Bottom of the lowest band, from local energies, in a hexagonal lattice with plane group p6mm

A particle in the infinite continuum has H = −∇² + V, where

V = −0.4 C₁ − 0.3 C₂ − 0.1 C₃
C₁ = cos x + cos y + cos(x − y)
C₂ = cos(2x − y) + cos(x − 2y) + cos(x + y)
C₃ = cos(4x − 2y) + cos(2x − 4y) + cos(2x + 2y)

The coordinates are the phases bᵢ·r of the cell's reciprocal basis, so ∇² = ∂x² + ∂x∂y + ∂y², with energies in units of ħ²b₁²/2m. Reciprocal vectors G = (h, j) have integer entries, and |G|² = h² + hj + j². Bound the least energy E₀, which is measured from V's mean.

Bounds are rounded outwards (lower ones down, upper ones up). Percentages come from the printed numbers.

Term by term, V ≥ v = −(0.4×3 + 0.3×3 + 0.1×3) = −2.4. To improve on E₀ ≥ −2.4, write H = (∇ + ∇S)†·(∇ + ∇S) + ε, with S real and periodic. Here ε = V + ∇²S − |∇S|² is the local energy of exp(−S). The first term is nonnegative and annihilates exp(−S), so min ε ≤ E₀ ≤ max ε (Barta).

Build S from C₁, C₂ and C₃. Each symmetrized wave C below has −∇²C = tC, so its coefficient in ∇Cᵢ·∇Cⱼ is that in CᵢCⱼ times (tᵢ + tⱼ − t)/2.

wave | t | size at most
C₁ | 1 | 3
C₂ | 3 | 3
C₃ | 12 | 3
C₄ = cos 2x + cos 2y + cos(2x − 2y) | 4 | 3
C₅ = cos(3x − 2y) + cos(3x − y) + cos(2x − 3y) + cos(2x + y) + cos(x − 3y) + cos(x + 2y) | 7 | 6
C₆ = cos 3x + cos 3y + cos(3x − 3y) | 9 | 3
C₇ = cos(4x − 3y) + cos(4x − y) + cos(3x − 4y) + cos(3x + y) + cos(x − 4y) + cos(x + 3y) | 13 | 6
C₈ = cos(5x − 3y) + cos(5x − 2y) + cos(3x − 5y) + cos(3x + 2y) + cos(2x − 5y) + cos(2x + 3y) | 19 | 6
C₉ = cos(5x − 4y) + cos(5x − y) + cos(4x − 5y) + cos(4x + y) + cos(x − 5y) + cos(x + 4y) | 21 | 6
C₁₀ = cos(6x − 3y) + cos(3x − 6y) + cos(3x + 3y) | 27 | 3
C₁₁ = cos 6x + cos 6y + cos(6x − 6y) | 36 | 3
C₁₂ = cos(8x − 4y) + cos(4x − 8y) + cos(4x + 4y) | 48 | 3

C₁² = 3/2 + C₁ + C₂ + (1/2) C₄, so |∇C₁|² = 3/2 + (1/2) C₁ − (1/2) C₂ − (1/2) C₄
C₁C₂ = C₁ + C₄ + (1/2) C₅, so ∇C₁·∇C₂ = (3/2) C₁ − (3/4) C₅
C₁C₃ = (1/2) C₅ + (1/2) C₇ + (1/2) C₈, so ∇C₁·∇C₃ = (3/2) C₅ − (3/2) C₈
C₂² = 3/2 + C₂ + C₆ + (1/2) C₃, so |∇C₂|² = 9/2 + (3/2) C₂ − (3/2) C₆ − (3/2) C₃
C₂C₃ = (1/2) C₂ + C₆ + (1/2) C₉ + (1/2) C₁₀, so ∇C₂·∇C₃ = 3 C₂ + 3 C₆ − (3/2) C₉ − 3 C₁₀
C₃² = 3/2 + C₃ + C₁₁ + (1/2) C₁₂, so |∇C₃|² = 18 + 6 C₃ − 6 C₁₁ − 6 C₁₂

For S = s₁C₁ + s₂C₂ + s₃C₃, ε has mean −1.5 s₁² − 4.5 s₂² − 18 s₃², and its terms include C₁ times −0.4 − s₁ − 0.5 s₁² − 3 s₁s₂, C₂ times −0.3 − 3 s₂ + 0.5 s₁² − 1.5 s₂² − 6 s₂s₃ and C₃ times −0.1 − 12 s₃ + 1.5 s₂² − 6 s₃².

The coefficients −0.4, −0.1 and −1/120 would make ∇²S cancel V. Tuned for a term-by-term estimate, S = −0.17 C₁ − 0.1 C₂ − 0.007 C₃ gives
ε = −0.089232 − 0.29545 C₁ − 0.00475 C₂ − 0.001294 C₃ + 0.01445 C₄ + 0.02193 C₅ + 0.0108 C₆ + 0.00357 C₈ + 0.0021 C₉ + 0.0042 C₁₀ + 0.000294 C₁₁ + 0.000294 C₁₂.
The waves add up to at most 1.1602 in size, so E₀ ≥ −1.250.

Tuned for the true minimum, S = −0.4 C₁ − 0.052 C₂ − 0.004 C₃ gives
ε = −0.252456 − 0.1424 C₁ − 0.069304 C₂ − 0.04804 C₃ + 0.08 C₄ + 0.0264 C₅ + 0.002808 C₆ + 0.0048 C₈ + 0.000624 C₉ + 0.001248 C₁₀ + 0.000096 C₁₁ + 0.000096 C₁₂.
At (0, 0), ε ≈ −0.588, and subdivision proves −0.592 ≤ ε ≤ 0.08 everywhere.

Since min ε is concave in S, it can be maximized numerically, and then proved by subdivision. The listed waves join S in order of their terms' sizes in the last ε above. The shortfall is measured from the upper end of −0.5000376 ≤ E₀ ≤ −0.5000375, which Ritz's method and a Schur complement give in 486 fully symmetric functions (the ground state is positive, so it has that symmetry).

waves in S | rounded coefficients of C₁, C₂, C₃ | E₀ ≥ | relative shortfall | time
C₁, C₂ and C₃ | −0.40, −0.052, −0.004 | −0.5873 | 17% | 31 ms
+ C₄, C₅ | −0.49, −0.057, −0.004 | −0.5326 | 6.5% | 31 ms
+ C₆, C₈, C₉ | −0.55, −0.043, −0.007 | −0.5070 | 1.4% | 0.1 s
+ C₇, C₁₀, C₁₁, C₁₂ | −0.56, −0.039, −0.007 | −0.5037 | 0.73% | 0.6 s
+ 12 more from the previous row's ε | −0.57, −0.035, −0.008 | −0.500085 | 0.0095% | 1.5 s

Add one wave to C₁, C₂ and C₃ and optimize again, for six of the nine others. C₄ with a rounded coefficient of 0.022 gives E₀ ≥ −0.5328 (removing 62% of the shortfall), C₅ with 0.0041 gives −0.5508 (42%), C₆ with 0.0022 gives −0.5745 (15%) and C₁₀ with −0.00015 gives −0.5848 (2.9%). C₈ and C₉ each remove little or nothing.

Second-order perturbation theory gives −0.4²×(3/2)/1 − 0.3²×(3/2)/3 − 0.1²×(3/2)/12 ≈ −0.2863, which is provably too high, by about 43% of |E₀|.